Boundary terms in a cluster bound for the pair-hopping model on a chain with four-rings, hexagons and five sites per cell at n = 1

Spin-½ electrons move on an infinite one-dimensional lattice with sites A, B, C, D and E in each cell. Each cell's bonds, with the far end's cell offset in brackets, are of four types:
  α: A–E
  β: B–D, C–D
  γ: B–E, E–C(1)
  δ: A–E(1), E–A(1)
Coordination numbers are 3 for A, 2 for B, C and D, and 5 for E.

  H = Σ_bonds [−t T_ij − W P_ij],

with T_ij = Σ_σ (c†_iσ c_jσ + h.c.) and P_ij = c†_i↑ c†_i↓ c_j↓ c_j↑ + h.c. Here t = 1 and W = −2. There is n = 1 electron per site, and e is the ground-state energy per site.

Take the cluster A0 E0 B1 C1 D1 E1, with sites numbered 1 to 6 in that order. Sites are named by position, so B1 is site B of cell 1. Which equalities between the means of equivalent operators raise its lower bound on e most, starting from equal weights?

Bounds are rounded outwards (lower ones down, upper ones up). Gaps and percentages come from the printed numbers.

Averaging a ground state over the lattice's symmetries keeps its energy and gives equivalent terms equal means. The equivalent sites are B ~ C. So if a cluster operator h has the same total coefficient, for each type of term, as one cell of H, then 5e = ⟨h⟩, which is at least the lowest level λ of h over all sectors of particle number and Sᶻ. Particle–hole symmetry makes a chemical potential unnecessary. A cluster's means refer to the lowest state of h, or to a mixture if there are several. The cluster has the bonds α 12, β 35 45, γ 24 36, δ 16. Equal weights give
  h = −(T_12 + T_24 + T_35 + T_36 + T_45) − 2 T_16 + 2(P_12 + P_24 + P_35 + P_36 + P_45) + 4 P_16,
and e ≥ −1.9429. The largest sector has 400 states. Some of the means that should agree are (uncertified)
  T_35 0.060, T_45 0.120;
  P_35 −0.736, P_45 −0.556;
  T_24 0.060, T_36 0.130;
  P_24 −0.736, P_36 −0.455.

Upper bounds come from trial states. Uncorrelated sites, filled at random, have energy 0. A Hartree–Fock state with no appreciable local spins and about equal densities on equivalent sites gives e ≤ −1.0574. Matrix-product states of bond dimension 16, 40 and 100 give e ≤ −1.6069, −1.6237 and −1.6293. A gap is the distance from a lower bound to −1.6293, relative to the energy 1.6293 gained over the uncorrelated sites.

If operators F and G are equivalent in the lattice, a multiple of F − G may be added to h, and the best one forces ⟨F⟩ = ⟨G⟩. We write q_i = n_i − 1 and Y_ij = Σ_σ (c†_iσ c_jσ + h.c.)(n_i,−σ − n_j,−σ)². For the five types of operator whose means disagree most, among simple ones on up to three orbitals, imposing just the most violated relation gives
  q_3 q_6 − q_2 q_4, with mean 0.327: e ≥ −1.9264;
  P_36 − P_24, with mean 0.281: e ≥ −1.9237;
  q_4 q_5 − q_3 q_5, with mean 0.226: e ≥ −1.9367;
  P_45 − P_35, with mean 0.180: e ≥ −1.9371;
  q_4 q_6 − q_2 q_3, with mean 0.116: e ≥ −1.9394.
Each step below makes such trials and keeps the best, reoptimizing all coefficients. An arrow is a translation, and ~ another symmetry.
step | F | G | their sites | ⟨F⟩, ⟨G⟩ before | both after | lower bound | its rise as a share of the starting gap
1 | P_36 | P_24 | B1 E1 ~ E0 C1 | −0.455, −0.736 | −0.585 | −1.9237 | 6.1%
2 | P_46 | P_23 | C1 E1 ~ E0 B1 | −0.315, −0.452 | −0.371 | −1.9173 | 2.0%
3 | Y_24 | Y_36 | E0 C1 ~ B1 E1 | 0.125, 0.070 | 0.088 | −1.9158 | 0.5%
4 | q_4 q_6 | q_2 q_3 | C1 E1 ~ E0 B1 | −0.169, −0.211 | −0.186 | −1.9149 | 0.3%
5 | q_4 T_25 | q_3 T_56 | C1 E0 D1 ~ B1 D1 E1 | 0.082, 0.042 | 0.059 | −1.9148 | 0.03%
6 | q_3 q_6 | q_2 q_4 | B1 E1 ~ E0 C1 | −0.441, −0.458 | −0.448 | −1.9147 | 0.03%

At step 3 the largest mismatch, 0.068 between q_4 T_25 and q_3 T_56, would have gained 0.0003, against 0.0015 for the one kept. Steps 2, 3, 4, 5 and 6 bring in operators that h did not contain. Rounded to three decimals, the final certificate adds to h
  0.717(P_36 − P_24) + 0.304(P_46 − P_23) + 0.221(Y_24 − Y_36) + 0.21(q_4 q_6 − q_2 q_3) + 0.027(q_4 T_25 − q_3 T_56) + 0.094(q_3 q_6 − q_2 q_4).
With 0, 1, 2, … electrons the lowest levels are about 0.00, −2.61, −5.69, −7.12, −8.61, −9.04, −9.573, −9.04, −8.61, −7.12, −5.69, −2.61, 0.00. The proved minimum gives e ≥ −9.5731/5 ≥ −1.9147.

Optimizing the weights of H's terms imposes 4 relations and gives −1.9156. Whole families, with S_i the spin at i, X_ij = Σ_σ (c†_iσ c_jσ + h.c.)(n_i,−σ − ½), S_ij = ½ c†_i σ c_j + h.c. (σ being the Pauli matrices) and R_kij = c†_k↑ c†_k↓ (c_i↓ c_j↑ + c_j↓ c_i↑) + h.c., add to that:
family | more relations | lower bound | share of that gap closed
+ q_i q_j | 4 | −1.9122 | 1.2%
+ q_k² T_ij | 9 | −1.9143 | 0.5%
+ P_ij | 2 | −1.9148 | 0.3%
+ q_i² q_j² | 4 | −1.9148 | 0.3%
+ q_i² | 2 | −1.9151 | 0.2%
+ R_kij | 5 | −1.9151 | 0.2%
+ X_ij | 4 | −1.9152 | 0.1%
+ q_k² S_i·S_j | 14 | −1.9152 | 0.1%
+ S_k·S_ij | 5 | −1.9153 | 0.1%
+ Y_ij | 3 | −1.9154 | 0.1%
+ S_i·S_j | 4 | −1.9154 | 0.1%
+ q_k T_ij | 5 | −1.9154 | 0.1%
+ the families on up to two orbitals together | 24 | −1.9113 | 1.5%
+ the families on up to three orbitals together | 62 | −1.9112 | 1.5%
The first eight families' largest mismatches at the optimized weights are q_3 q_6 −0.429 against q_2 q_4 −0.481; q_2² T_36 0.092 against q_6² T_24 0.083; P_46 −0.364 against P_23 −0.390; q_2² q_4² 0.967 against q_3² q_6² 0.956; q_2² 0.978 against q_6² 0.970; R_326 −0.047 against R_426 −0.083; X_26 −0.001 against X_62 −0.012; q_6² S_2·S_4 −0.005 against q_2² S_3·S_6 −0.006.
The family T_ij, with one relation, gains next to nothing alone and has no row. The last row took 5 s from a warm start, and the six chosen relations reach 89% of its gain over their starting point.

The gap 0.2819 of the best bound splits among the terms of H by the difference of their uncertified means:
term | coefficient per site | mean in the bound | in the best trial state | part of the gap
T_ij on α bonds | −0.2 | 0.107 | 0.019 | 0.018
P_ij on α bonds | 0.4 | −0.645 | −0.548 | 0.039
T_ij on β bonds | −0.4 | 0.085 | 0.051 | 0.014
P_ij on β bonds | 0.8 | −0.650 | −0.662 | −0.010
T_ij on γ bonds | −0.4 | 0.094 | 0.046 | 0.019
P_ij on γ bonds | 0.8 | −0.601 | −0.511 | 0.072
T_ij on δ bonds | −0.4 | 0.107 | 0.025 | 0.033
P_ij on δ bonds | 0.8 | −0.645 | −0.524 | 0.097

Result: −1.9112 ≤ e ≤ −1.6293, a gap of 17%. The lower bound comes from adding the families on up to three orbitals together, by a separate certificate that is not shown. The best mean-field energy found, −1.0574, is too high by 0.5719 to 0.8538.